An exciton in a polarizable monolayer

The Rytova–Keldysh attraction with screening length r₀ = 25 is v = ∫₀^∞ e^(−t) dt/√(r² + 625t²). In excitonic units the relative motion in the continuum plane has H = −½∇² + V, with V = −v. Enclose E, the lowest level with angular momentum m = 3.

Bounds are rounded outwards (lower ones down, upper ones up), and coefficients so as to lower each tangent and raise the parabola. Gaps and percentages come from the printed numbers.

On radial functions, with measure r dr, H = −½(d²/dr² + (1/r)d/dr) + 4.5/r² + V. Near 0, v ≈ 0.04 ln(28.07/r) + 0.0016r, and far out v ≈ 1/r − 625/r³. Since V ≥ −1/r, the Coulomb level with no nodes, n = 7/2, gives E ≥ −1²/(2·3.5²) = −2/49. V is convex in 1/r, so it lies above its tangent at r = 23, −0.00965 − 0.5145/r. Hence E ≥ −0.00965 − 0.5145²/(2·3.5²) ≥ −0.02046. V is concave in r², so it lies below the parabola −0.03713 + 0.00001195r² that touches at r = 29. Its frequency is ω = √0.0000239, so E ≤ −0.03713 + 4ω ≤ −0.01757.

The positive function ψ = r³ (r + 11)^(1.87) exp(−0.198r) has
  Hψ/ψ = V − 0.019602 + 0.098/r + 0.96526/(r + 11) − 0.81345/(r + 11)².
Interval arithmetic shows that this exceeds −0.0198 everywhere, so by Barta's theorem E does too.
Some values, each from the unrounded v:
r | r·v | V | tangent | parabola | Hψ/ψ
0.8 | 0.115 | −0.144 | −0.653 | −0.0371 | 0.0353
3 | 0.281 | −0.0938 | −0.181 | −0.0370 | −0.0159
7 | 0.454 | −0.0648 | −0.0832 | −0.0365 | −0.0193
10 | 0.538 | −0.0538 | −0.0611 | −0.0359 | −0.0195
20 | 0.705 | −0.0352 | −0.0354 | −0.0324 | −0.0196
30 | 0.793 | −0.0264 | −0.0268 | −0.0264 | −0.0197
40 | 0.846 | −0.0211 | −0.0225 | −0.0180 | −0.0197
70 | 0.923 | −0.0132 | −0.0170 | 0.0214 | −0.0196
100 | 0.955 | −0.00955 | −0.0148 | 0.0824 | −0.0195

Temple's E ≥ ⟨H⟩ − variance/(ρ − ⟨H⟩) needs a floor ρ under all but one level of m = 3. The tangent at r = 33, with n = 9/2, gives −0.00579 − 0.6204²/(2·4.5²) ≥ −0.0153. That is used as ρ. The trial φ = r³ (1 + 0.18r)exp(−0.18r) has Hφ = r³ (0.1296 − 0.002916r)exp(−0.18r) + Vφ, so ⟨H⟩ ≈ 0.01080 − 0.03046 = −0.01966, the first term being kinetic, with variance 1.23e-7. Subtracting 1.23e-7/0.00436 gives E ≥ −0.01969.

Lehmann's and Ritz's bounds from r³ (1 + αr)exp(−αr), with a geometric sequence of α chosen afresh in each row. The moments (uncertified) are Ritz's, and the variance is that of the mixture with the highest Temple bound. Gaps are relative to the binding at the best upper bound.
functions | first α | ratio | ⟨r⟩ | ⟨v⟩ | variance | lower | upper | gap/binding | seconds, given the α
1 | 0.18 | – | 26.7 | 0.0305 | 1.2e-7 | −0.019687 | −0.019657 | 0.0015 | 0.006
2 | 0.089 | 2 | 26.8 | 0.0304 | 7.6e-8 | −0.019678 | −0.019660 | 9.2e-4 | 0.007
3 | 0.15 | 1.2 | 26.8 | 0.0303 | 1.9e-9 | −0.01966397 | −0.01966354 | 2.2e-5 | 0.009
5 | 0.1 | 1.2 | 26.8 | 0.0303 | 6.7e-10 | −0.01966379 | −0.01966363 | 8.1e-6 | 0.01
8 | 0.1 | 1.2 | 26.8 | 0.0303 | 2.2e-11 | −0.0196636602 | −0.0196636554 | 2.4e-7 | 0.02

So −0.0196636602 ≤ E ≤ −0.0196636554. Half of the variance comes from r < 12 with one function, and from r < 12 with 8. Relative to the binding energy, the earlier lower bounds fall short of the best upper one by 108% (Coulomb), 4.0% (tangent) and 0.69% (Barta). With reduced mass 0.2 and mean permittivity 1, the units are 0.265 nm and 5440 meV, and the binding is about 107 meV.

Varying r₀:
r₀ | tangent | parabola | lower | upper
8.75 | −0.03041 | −0.0249 | −0.029342 | −0.029341
17.5 | −0.02386 | −0.02023 | −0.022950 | −0.022949
25 | −0.02046 | −0.01757 | −0.019664 | −0.019663
35 | −0.01741 | −0.01514 | −0.016730 | −0.016729
70 | −0.01193 | −0.01061 | −0.011492 | −0.011491